The one-dimensional soft-Coulomb model of [H–He–He–H–H]³⁺

Four electrons on a continuous line repel by w(r) = 1/√(r² + 1), in atomic units. Fixed nuclei of charges 1, 2, 2, 1 and 1 at x = −3, −1.5, 0, 1.5 and 3 attract each with v(x) = −1/√((x + 3)² + 1) − 2/√((x + 1.5)² + 1) − 2/√(x² + 1) − 1/√((x − 1.5)² + 1) − 1/√((x − 3)² + 1). E is the lowest singlet, and E′ the lowest triplet. Nuclear repulsion is not included.

Bounds, including those on v, orbital energies and Onsager's cost, are rounded outwards (lower ones down, upper ones up). Gaps and the percentage recovered come from the printed numbers.

Cutting the line at ±9 with Neumann conditions can only lower E, and v ≥ −0.828 outside. With one, two, three or four electrons out there, their repulsion dropped and the rest bounded as below, the energy is at least −9.651 − 0.828 = −10.479, −7.291 − 2 × 0.828 = −8.947, −3.997 − 3 × 0.828 = −6.481 or −4 × 0.828 = −3.312. So a lower bound for |x| < 9 holds on the whole line, up to −10.479.

At the nuclei, v(−3) = −1 − 2/√3.25 − 2/√10 − 1/√21.25 − 1/√37 = −3.123, v(−1.5) = −1/√3.25 − 2 − 2/√3.25 − 1/√10 − 1/√21.25 = −4.197, v(0) = −1/√10 − 2/√3.25 − 2 − 1/√3.25 − 1/√10 = −4.297, v(1.5) = −1/√21.25 − 2/√10 − 2/√3.25 − 1 − 1/√3.25 = −3.513 and v(3) = −1/√37 − 2/√21.25 − 2/√10 − 1/√3.25 − 1 = −2.785. Inside the cuts, orbitals 1 to 4 have energies of at least −3.997, −3.367, −2.825, −2.354. Dropping w gives E ≥ −2 × 3.997 − 2 × 3.367 = −14.728.

Onsager: w is positive definite, so the four electrons with countercharges 0.5, 1.2, 1.1, 0.8 and 0.3 at −3, −1.5, 0, 1.5 and 3 have energy ≥ 0, self-terms included. In place of their repulsion, v becomes −0.5/√((x + 3)² + 1) − 0.8/√((x + 1.5)² + 1) − 0.9/√(x² + 1) − 0.2/√((x − 1.5)² + 1) − 0.7/√((x − 3)² + 1), at a cost of ½(4 + 0.5² + 1.2² + 1.1² + 0.8² + 0.3²)w(0) + 3.04w(1.5) + 1.84w(3) + 0.76w(4.5) + 0.15w(6) ≤ 6.273. The new levels inside the cuts give E ≥ −2 × 1.636 − 2 × 1.271 − 6.273 = −12.087, recovering 82% of w's effect (about 3.23).

A preliminary trial state gives E ≤ −11.49. Bazley's inequality w ≥ P[P(w + c)⁻¹P]⁻¹P − c holds for any projection P and shift c > 0. If P keeps the orbital products with energy under the cutoff −11.49 + 6c, all others stay at or above −11.49, and a finite matrix gives the bound. Projected singly, the pairs in the orbitals (1,1,2,2), even or odd under exchange, would trade means for harmonic means:
pair | number | ⟨w⟩ | 1/⟨1/(w + 0.1)⟩ − 0.1
(1,1) even | 1 | 0.736 | 0.676
(1,2) odd | 3 | 0.600 − 0.119 ≈ 0.481 | 0.440
(1,2) even | 1 | 0.600 + 0.119 ≈ 0.719 | 0.652
(2,2) even | 1 | 0.578 | 0.472
First order is about −14.728 + 0.736 + 3 × 0.481 + 0.719 + 0.578 ≈ −11.252. The cutoff −10.89 keeps 80 singlets and gives −11.509. The best trial state's main configurations in the first eight orbitals have these uncertified weights.
orbitals | energy | in that matrix's lowest state | in the best trial state
(1,1,2,2) | −2 × 3.997 − 2 × 3.367 = −14.728 | 0.7513 | 0.7466
(1,1,2,4) | −2 × 3.997 − 3.367 − 2.354 = −13.715 | 0.1299 | 0.1319
(1,2,2,3) | −3.997 − 2 × 3.367 − 2.825 = −13.556 | 0.0599 | 0.0610
(1,1,2,3) | −2 × 3.997 − 3.367 − 2.825 = −14.186 | 0.0328 | 0.0331
(1,1,3,3) | −2 × 3.997 − 2 × 2.825 = −13.644 | 0.0178 | 0.0179
(1,2,3,4) | −3.997 − 3.367 − 2.825 − 2.354 = −12.543 | 0.0012 | 0.0014
(1,1,4,4) | −2 × 3.997 − 2 × 2.354 = −12.702 | 0.0013 | 0.0013
all others | – | 0.0058 | 0.0068

Rayleigh–Ritz with walls at ±9 gives upper bounds, and gaps are relative to w's effect, 3.23.
c | cutoff | Neumann states | lower | upper | gap | time
0.1 | −10.89 | 80 | −11.509 | −11.497 | 0.37% | 60 ms
0.3 | −9.69 | 213 | −11.5020 | −11.4979 | 0.13% | 0.10 s
0.7 | −7.29 | 936 | −11.49926 | −11.49843 | 0.026% | 0.69 s
At the fixed cutoff −9.69, c = 0.015 gives −11.5045, c = 0.15 gives −11.5030, c = 0.3 gives −11.5020 and c = 0.33 gives only the omitted states' −9.69 − 6 × 0.33 = −11.67. Altogether −11.49926 ≤ E ≤ −11.49843.

The same method encloses the other state.
state | bound without w (inside the cuts) | main orbitals and weight | lower | upper | minus E
lowest triplet | −14.186 | (1,1,2,3), 78% | −11.24662 | −11.24574 | [0.25181, 0.25352]

Moving the five nuclei gives:
spacings | nuclear repulsion | that plus E | E′ − E
0.5, 0.5, 0.5, 0.5 | 9w(0.5) + 6w(1) + 3w(1.5) + w(2) = 14.4038 | [−0.4822, −0.4800] | [0.6668, 0.6712]
1, 1, 1, 1 | 9w(1) + 6w(2) + 3w(3) + w(4) = 10.2385 | [−2.8660, −2.8647] | [0.4434, 0.4477]
1.5, 1.5, 1.5, 1.5 | 9w(1.5) + 6w(3) + 3w(4.5) + w(6) = 7.704859 | [−3.79441, −3.79357] | [0.25181, 0.25352]
2, 2, 2, 2 | 9w(2) + 6w(4) + 3w(6) + w(8) = 6.0974 | [−4.1409, −4.1377] | [0.1455, 0.1521]
3, 3, 3, 3 | 9w(3) + 6w(6) + 3w(9) + w(12) = 4.2468 | [−4.2705, −4.2662] | [0.0677, 0.0763]
The total falls at each step outwards.